Binary alloy on the fcc lattice, with V₁, V₂ and Y

The infinite fcc lattice consists of the integer points (x, y, z) with x + y + z even, with metric R² = x² + y² + z². Each site has an occupation n = 0 or 1, and H = Σ V nᵢnⱼ + Σ Y nᵢnⱼnₖnₗ, counting each pair once, with couplings labelled by symmetry class. A solute atom has n = 1, and a host atom n = 0. Y acts on every image of the regular tetrahedron (0,0,0), (1,1,0), (1,0,1), (0,1,1) (2 per site).

class | R² | example | pairs per site
1 | 2 | (0,0,0) to (1,1,0) | 6
2 | 4 | (0,0,0) to (2,0,0) | 3

Bound the least energy per site E₀ at each concentration θ from 0 to 1, for (V₁, V₂, Y) = (8, −1, −4), (6, 1, −1), (5, 1, −2) and (8, 1, −4).

With spatial averages θ = ⟨n⟩, P = ⟨nᵢnⱼ⟩ and U = ⟨nᵢnⱼnₖnₗ⟩, the energy per site is E = 6V₁P₁ + 3V₂P₂ + 2YU. An inequality that holds in every state of a small cluster can be averaged over all the cluster's symmetry images. That makes it a linear constraint on these moments in any configuration, periodic or not. Below, a, b, c, … are the values on a cluster's sites, in order, and brackets give the classes of their pairs. Coexisting domains of two structures attain the chord between their points (θ, E). Kanamori's method proves a chord to be E₀ by writing E minus the chord as a sum of nonnegative terms.

For (8, −1, −4), E = 48P₁ − 3P₂ − 8U. A search of periodic cells suggests these structures, with moments (θ, P₁, P₂, U):
I: the pure host; (0, 0, 0, 0); E = 0
II: solute atoms only at (0,0,0), with periods (2,0,0), (0,2,0), (0,0,2) (4-site cell, L1₂ order); (1/4, 0, 1/4, 0); E = −3/4
III: solute atoms only where y ≡ 0 mod 2 (2-site cell, L1₀ order); (1/2, 1/6, 1/2, 0); E = 13/2
IV: the pure solute; (1, 1, 1, 1); E = 37

On the pair a (0,0,0), b (2,0,0) [in class 2], L₁ = ⟨b(1−a)⟩ = θ − P₂ ≥ 0.
On the regular tetrahedron a (0,0,0), b (1,1,0), c (1,0,1), d (0,1,1), add these lines, whose means follow the arrows:
  ab + ac + ad + bc + bd + cd → 6P₁
  −6abcd → −6U
Over 2⁴ states the least sum is 0, so L₂ = P₁ − U ≥ 0.
Chord I–II is exact, as E + 3θ = 3L₁ + 8L₂ + 40P₁ ≥ 0.
On the sites of L₂, add:
  −(a + b + c + d) → −4θ
  ab + ac + ad + bc + bd + cd → 6P₁
  −3abcd → −3U
Over 2⁴ states the least sum is −1, so L₃ = 1 − 4θ + 6P₁ − 3U ≥ 0.
Chord II–III is exact, as E − (29θ − 8) = 3L₁ + 8L₃ + 16U ≥ 0.
On the regular tetrahedron a (0,0,0), b (1,1,0), c (1,0,1), d (0,1,1) [all pairs in class 1; abcd in U], L₄ = ⟨a(1−b)(1−c)(1−d) + (1−a)(1−c)(1−d) + (1−a)(1−b)(1−d) + (1−a)(1−b)(1−c)⟩ = 3 − 8θ + 6P₁ − U ≥ 0.
Chord III–IV is exact, as E − (61θ − 24) = 3L₁ + 8L₄ ≥ 0.

The formation energies E − 37θ are −10 (II) and −12 (III). A linear program at fixed θ also bounds E₀, starting from the range that the one-site moment leaves each term alone (Fréchet's inequalities). The table gives its bound at the θ of II and III as larger clusters are admitted, and the worst gap there, relative to the 17/4 by which III beats a random arrangement with the same θ, which has E = 43/4.

θ | 1/4 | 1/2 | gap
each term alone (Fréchet) | −11/4 | −11/2 | 282%
plus L on ≤ 4 sites | −3/4 | 13/2 | 0

For (6, 1, −1), E = 36P₁ + 3P₂ − 2U. The candidates are:
I: θ = 0, E = 0
V: solute atoms only where 3x + 5y − z ≡ 0 mod 12 (6-site cell, space group C2/m); (1/6, 0, 0, 0); E = 0
VI: solute atoms only where 2x + z ≡ 0 mod 4 (4-site cell, D0₂₂ order); (1/4, 0, 1/6, 0); E = 1/2
VII: solute atoms only where x − z ≡ 0 mod 3 (3-site cell, space group Immm); (1/3, 1/18, 1/9, 0); E = 7/3
VIII: solute atoms only where 2x + z ≡ 0, 1 mod 4 (4-site cell, chalcopyrite-like order); (1/2, 1/6, 1/3, 0); E = 7
IX: host atoms only where x − z ≡ 0 mod 3 (3-site cell, space group Immm); (2/3, 7/18, 4/9, 0); E = 46/3
X: host atoms only where 2x + z ≡ 0 mod 4 (4-site cell, D0₂₂ order); (3/4, 1/2, 2/3, 0); E = 20
XI: host atoms only where 3x + 5y − z ≡ 0 mod 12 (6-site cell, space group C2/m); (5/6, 2/3, 2/3, 1/3); E = 76/3
IV: θ = 1, E = 37

Chord I–V is exact, as E = 2L₂ + 34P₁ + 3P₂ ≥ 0.
On the regular octahedron a (1,0,−1), b (1,−1,0), c (0,0,0), d (2,0,0), e (1,1,0), f (1,0,1) [ab, ac, ad, ae, bc, bd, bf, ce, cf, de, df, ef in class 1; af, be, cd in 2], the integer N = a+b+c+d+e+f has ⟨N⟩ = 6θ and ⟨N²⟩ = 6θ + 24P₁ + 6P₂, so (N−1)(N−2) ≥ 0 gives L₅ = 1 − 6θ + 12P₁ + 3P₂ ≥ 0.
Chord V–VI is exact, as E − (6θ − 1) = 2L₂ + L₅ + 22P₁ ≥ 0.
Chord VI–VII is exact, as E − (22θ − 5) = 4L₃ + L₅ + 10U ≥ 0.
On the sites of L₅, N = a+b+c+d+e+f has ⟨N⟩ = 6θ and ⟨N²⟩ = 6θ + 24P₁ + 6P₂, so (N−2)(N−3) ≥ 0 gives L₆ = 1 − 4θ + 4P₁ + P₂ ≥ 0.
Chord VII–VIII is exact, as E − (28θ − 7) = 4L₃ + 3L₆ + 10U ≥ 0.
On the sites of L₅, N = a+b+c+d+e+f has ⟨N⟩ = 6θ and ⟨N²⟩ = 6θ + 24P₁ + 6P₂, so (N−3)(N−4) ≥ 0 gives L₇ = 2 − 6θ + 4P₁ + P₂ ≥ 0.
Chord VIII–IX is exact, as E − (50θ − 18) = 4L₄ + 3L₇ + 2U ≥ 0.
On the sites of L₅, N = a+b+c+d+e+f has ⟨N⟩ = 6θ and ⟨N²⟩ = 6θ + 24P₁ + 6P₂, so (N−4)(N−5) ≥ 0 gives L₈ = 10 − 24θ + 12P₁ + 3P₂ ≥ 0.
Chord IX–X is exact, as E − (56θ − 22) = 4L₄ + L₈ + 2U ≥ 0.
On (0,0,0), (1,1,0) [in class 1], L₉ = ⟨(1−a)(1−b)⟩ = 1 − 2θ + P₁ ≥ 0.
Chord X–XI is exact, as E − (64θ − 28) = 2L₄ + L₈ + 12L₉ ≥ 0.
On the sites of L₁, L₁₀ = ⟨(1−a)(1−b)⟩ = 1 − 2θ + P₂ ≥ 0.
Chord XI–IV is exact, as E − (70θ − 33) = 2L₄ + 24L₉ + 3L₁₀ ≥ 0.
The formation energies E − 37θ are −37/6 (V), −35/4 (VI), −10 (VII), −23/2 (VIII), −28/3 (IX), −31/4 (X) and −11/2 (XI).

For (5, 1, −2), E = 30P₁ + 3P₂ − 4U. The candidates are:
I: θ = 0, E = 0
V: θ = 1/6, E = 0
VI: θ = 1/4, E = 1/2
VII: θ = 1/3, E = 2
VIII: θ = 1/2, E = 6
XII: host atoms only where 3x + 5y − z ≡ 0, 4 mod 12 (6-site cell, space group C2/m); (2/3, 5/12, 1/3, 1/6); E = 77/6
XI: θ = 5/6, E = 62/3
IV: θ = 1, E = 29

Chord I–V is exact, as E = 4L₂ + 26P₁ + 3P₂ ≥ 0.
Chord V–VI is exact, as E − (6θ − 1) = 4L₂ + L₅ + 14P₁ ≥ 0.
Chord VI–VII is exact, as E − (18θ − 4) = 3L₃ + L₅ + 5U ≥ 0.
Chord VII–VIII is exact, as E − (24θ − 6) = 3L₃ + 3L₆ + 5U ≥ 0.
On a (0,0,0), b (2,0,0), c (1,1,0), d (0,2,0), e (2,2,0), f (1,0,1), g (0,1,1), k (2,1,1), l (1,2,1), m (0,0,2), o (2,0,2), p (1,1,2), r (0,2,2), s (2,2,2), add:
  −2(a + b + d + e + m + o + r + s) − 8(c + f + g + k + l + p) → −64θ
  2(cf + cg + ck + cl + fg + fk + fp + gl + gp + kl + kp + lp) + ac + af + ag + bc + bf + bk + cd + ce + dg + dl + ek + el + fm + fo + gm + gr + ko + ks + lr + ls + mp + op + pr + ps → 48P₁
  cp + fl + gk → 3P₂
  −(acfg + bcfk + cdgl + cekl + fgmp + fkop + glpr + klps) → −8U
Over 2¹⁴ states the least sum is −23, so L₁₁ = 23 − 64θ + 48P₁ + 3P₂ − 8U ≥ 0.
Chord VIII–XII is exact, as E − (41θ − 29/2) = (3/2)L₇ + (1/2)L₁₁ ≥ 0.
Chord XII–XI is exact, as E − (47θ − 37/2) = 4L₄ + (1/2)L₈ + (3/2)L₁₀ ≥ 0.
Chord XI–IV is exact, as E − (50θ − 21) = 4L₄ + 6L₉ + 3L₁₀ ≥ 0.
The formation energies E − 29θ are −29/6 (V), −27/4 (VI), −23/3 (VII), −17/2 (VIII), −13/2 (XII) and −7/2 (XI).

For (8, 1, −4), E = 48P₁ + 3P₂ − 8U. The candidates are:
I: θ = 0, E = 0
V: θ = 1/6, E = 0
VI: θ = 1/4, E = 1/2
VII: θ = 1/3, E = 3
VIII: θ = 1/2, E = 9
XII: θ = 2/3, E = 59/3
IV: θ = 1, E = 43

Chord I–V is exact, as E = 8L₂ + 40P₁ + 3P₂ ≥ 0.
Chord V–VI is exact, as E − (6θ − 1) = 8L₂ + L₅ + 28P₁ ≥ 0.
Chord VI–VII is exact, as E − (30θ − 7) = 6L₃ + L₅ + 10U ≥ 0.
Chord VII–VIII is exact, as E − (36θ − 9) = 6L₃ + 3L₆ + 10U ≥ 0.
Chord VIII–XII is exact, as E − (64θ − 23) = L₁₁ ≥ 0.
Chord XII–IV is exact, as E − (70θ − 27) = 8L₄ + 3L₁₀ ≥ 0.
The formation energies E − 43θ are −43/6 (V), −41/4 (VI), −34/3 (VII), −25/2 (VIII) and −9 (XII).

The searches whose results were kept took 2 s.